A particle in a convex quadrilateral

The vertices are A(0, 0), B(3, 0), C(5, 2) and D(0, 2). Bound the lowest eigenvalue λ of the continuum −∇² with hard walls.

Bounds are rounded outwards (lower ones down, upper ones up), and mean energies are rounded up. Gaps and errors come from the printed bounds.

Each side has a linear function d that vanishes on it, and a point's distance from it is d/|∇d|.

side | function | length | value at (2, 1) | length/distance
AB | d₁ = y | 3 | 1 | 3
BC | d₂ = y + 3 − x | 2√2 | 2 | 2
CD | d₃ = 2 − y | 5 | 1 | 5
DA | d₄ = x | 2 | 2 | 1

The area is S = 8, the perimeter P = 12.828, and the last column adds up to Q = 11.000. As d₁ + d₃ = 2, the inradius is R ≤ 2/(1 + 1) ≤ 1.000. With j = 2.4048255… the first zero of J₀, the classical inequalities for convex regions give:

name | inequality | bound
Hersch | λ ≥ (π/2R)² | 2.467
Makai | λ ≥ (πP/4S)² | 1.586
Faber–Krahn | λ ≥ πj²/S | 2.271
Pólya–Szegő | λ ≤ j²Q/2S | 3.976
Pólya | λ ≤ (πP/2S)² | 6.345

Next, |∇ψ|² = (∂yψ)² + (∂xψ)². The longest chords in these directions are 2×(0, 1) (between D and A) and 5×(1, 0) (between D and C). On a chord t×v, the squared derivative along v costs at least π²/t², so λ ≥ π²(1/4 + 1/25) ≥ 2.862.

Barta's bound is the infimum of −∇²φ/φ for a positive φ. With φ = d₁^0.8 d₂^0.3 d₃ d₄^0.7 that ratio is

0.16/d₁² + 0.42/d₂² + 0.21/d₄² − 0.48/(d₁d₂) + 1.6/(d₁d₃) + 0.6/(d₂d₃) + 0.42/(d₂d₄).

Exact Bernstein coefficients on 14 triangles show it to be at least 2.06. At (1.7, 1), where d = (1, 2.3, 1, 1.7), it is 2.072. This bound is below Hersch's.

Crouzeix–Raviart elements prove λ₂ ≥ 5.20, so Temple's bound is mean − variance/(5.20 − mean). The trial states are d₁d₂d₃d₄ times a polynomial. The mean energy and variance below belong to the polynomial that is best for Temple, and Rayleigh's upper bound has its own.

degree | terms | mean | variance | Temple | Rayleigh | gap/Rayleigh | time
0 | 1 | 3.761 | 10.4 | no bound | 3.761 | – | 6 ms
1 | 3 | 3.257 | 1.071 | 2.705 | 3.250 | 17% | 8 ms
2 | 6 | 3.2481 | 0.905 | 2.784 | 3.215 | 13% | 10 ms
4 | 15 | 3.643 | 0.818 | 3.117 | 3.190 | 2.3% | 20 ms
6 | 28 | 3.732 | 0.846 | 3.155 | 3.187 | 1.0% | 30 ms
8 | 45 | 3.704 | 0.8154 | 3.158 | 3.18571 | 0.87% | 50 ms

Lehmann–Goerisch with 371 quintic finite-element functions gives 3.185163 ≤ λ ≤ 3.185169. Measured from the latter, Temple's error at degree 8 is about 50 times Rayleigh's. At B, with 135.0°, ψ grows as r^1.33, but these polynomials as r².